5 bosons with Coulomb and harmonic forces in 3D

In the 3D continuum (ħ = 1), 5 bosons have H = Σ pᵢ²/2 + Σ (−1/rᵢⱼ + rᵢⱼ²/10), with 10 pairs. Bound the lowest energy E at zero total momentum.

Final and intermediate bounds are rounded outwards (lower ones down, upper ones up), with their coefficients rounded in the safe direction. Gaps come from the printed numbers.

1. Hall and Post's identity. At zero total momentum Σ pᵢ² = Σ (pᵢ − pⱼ)²/5, so H is 2/5 of a sum over pairs of h = −∇² − 5/(2r) + r²/4.

2. A Coulomb envelope. Positive powers of r are convex in 1/r, so they lie above their tangents, and −∇² − g/r ≥ −g²/(2ℓ + 2)² at angular momentum ℓ.
Touching at r = 0.7, h ≥ −∇² + 0.3675 − 2.6715/r ≥ 0.3675 − 2.6715²/4 ≥ −1.4168.
So E ≥ 4(−1.4168) ≥ −5.668.

3. Local energies. If φu > 0 and Q = r(h − ε)(φu)/φ ≥ 0, then h ≥ ε at that angular momentum, by Barta's inequality. The polynomial u is the series solution of Q = 0, cut off and rounded down.
ε = −1.34, φ = exp(−1.3r − 0.12r²): Q = −ru″ − (2 − 2.6r − 0.48r²)u′ + (0.1 + 0.37r − 0.624r² + 0.1924r³)u.
Then u = 1 + 0.05r gives Q ≥ 0.505r − 0.582r² + 0.161r³ + 0.00962r⁴ ≥ r(r − 1.6)²(0.191 + 0.00962r), term by term.
ε = −1.209, φ = exp(−1.6r − 0.12r²): Q = −ru″ − (2 − 3.2r − 0.48r²)u′ + (0.7 − 0.631r − 0.768r² + 0.1924r³)u.
Then u = 1 + 0.35r + 0.122r² gives Q ≥ 0.002r + 0.04535r² − 0.03627r³ − 0.02636r⁴ + 0.02347r⁵ ≥ r²(r − 1.2)²(0.0299 + 0.02347r), term by term.
ε = −1.202, φ = exp(−1.8r − 0.12r²): Q = −ru″ − (2 − 3.6r − 0.48r²)u′ + (1.1 − 1.318r − 0.864r² + 0.1924r³)u.
Then u = 1 + 0.55r + 0.211r² + 0.0355r³ gives Q ≥ 0.001r + 0.0004r² + 0.06411r³ − 0.07216r⁴ + 0.009924r⁵ + 0.006830r⁶ ≥ r³(r − 1.46)²(0.02986 + 0.006830r), term by term.
The first polynomial gives E ≥ 4(−1.34) = −5.36, and the last E ≥ 4(−1.202) = −4.808.

4. A trial state. With all 5 in exp(−r²/2), the relative motion has the oscillator energy 6, half of it kinetic, and Σ⟨1/rᵢⱼ⟩ = 10·√(2/π) ≥ 7.9788 and Σ⟨rᵢⱼ²⟩ = 10·3 = 30.

5. The upper bound. Stretching that state by t gives ⟨H⟩ ≤ 3/t² − 7.9788/t + 3t². At t = 0.63, E ≤ −3.915.

Result: −4.808 ≤ E ≤ −3.915. Relative to the trial state's kinetic energy, 3/0.63² ≈ 7.56, the gaps are 23.2% (Coulomb envelope), 19.1% (first polynomial) and 11.8% (last polynomial). The pair's numerical solution, which guided each ε, would give −4.776 (uncertified).

Second case. 5 bosons have H = Σ pᵢ²/2 + Σ (−1/rᵢⱼ + rᵢⱼ²/2), with 10 pairs.

1. Hall and Post's identity. At zero total momentum Σ pᵢ² = Σ (pᵢ − pⱼ)²/5, so H is 2/5 of a sum over pairs of h = −∇² − 5/(2r) + 5r²/4.

2. A Coulomb envelope.
Touching at r = 0.6, h ≥ −∇² + 1.35 − 3.04/r ≥ 1.35 − 3.04²/4 ≥ −0.961.
So E ≥ 4(−0.961) ≥ −3.85.

3. Local energies.
ε = −0.43, φ = exp(−1.3r − 0.27r²): Q = −ru″ − (2 − 2.6r − 1.08r²)u′ + (0.1 + 0.36r − 1.404r² + 0.9584r³)u.
Then u = 1 + 0.05r gives Q ≥ 0.495r − 1.34r² + 0.888r³ + 0.0479r⁴ ≥ r(r − 0.714)²(0.9564 + 0.0479r), term by term.
ε = −0.31, φ = exp(−2r − 0.27r²): Q = −ru″ − (2 − 4r − 1.08r²)u′ + (1.5 − 2.07r − 2.16r² + 0.9584r³)u.
Then u = 1 + 0.75r + 0.3425r² gives Q ≥ 0.35125r² − 0.63078r³ − 0.021r⁴ + 0.32825r⁵ ≥ r²(r − 0.822)²(0.5186 + 0.32825r), term by term.
ε = −0.29, φ = exp(−2.4r − 0.27r²): Q = −ru″ − (2 − 4.8r − 1.08r²)u′ + (2.3 − 3.85r − 2.592r² + 0.9584r³)u.
Then u = 1 + 1.15r + 0.719r² + 0.231r³ gives Q ≥ 0.001r + 0.0066r² + 0.6201r³ − 0.9024r⁴ + 0.09033r⁵ + 0.2213r⁶ ≥ r³(r − 1.04)²(0.5506 + 0.2213r), term by term.
ε = −0.270, φ = exp(−2.7r − 0.27r²): Q = −ru″ − (2 − 5.4r − 1.08r²)u′ + (2.9 − 5.4r − 2.916r² + 0.9584r³)u.
Then u = 1 + 1.45r + 1.105r² + 0.4965r³ + 0.1316r⁴ gives Q ≥ 0.005r + 0.0005r² + 0.00115r³ + 0.31926r⁴ − 0.53089r⁵ + 0.0921r⁶ + 0.12612r⁷ ≥ r⁴(r − 0.97)²(0.336 + 0.12612r), term by term.
The first polynomial gives E ≥ 4(−0.43) = −1.72, and the last E ≥ 4(−0.270) = −1.08.

4. A trial state. As in the last case.

5. The upper bound. Stretching that state by t gives ⟨H⟩ ≤ 3/t² − 7.9788/t + 15t². At t = 0.5, E ≤ −0.20.

Result: −1.08 ≤ E ≤ −0.20. Relative to the trial state's kinetic energy, 3/0.5² = 12.0, the gaps are 30.4% (Coulomb envelope), 12.7% (first polynomial) and 7.3% (last polynomial). The pair's numerical solution would give −1.01 (uncertified).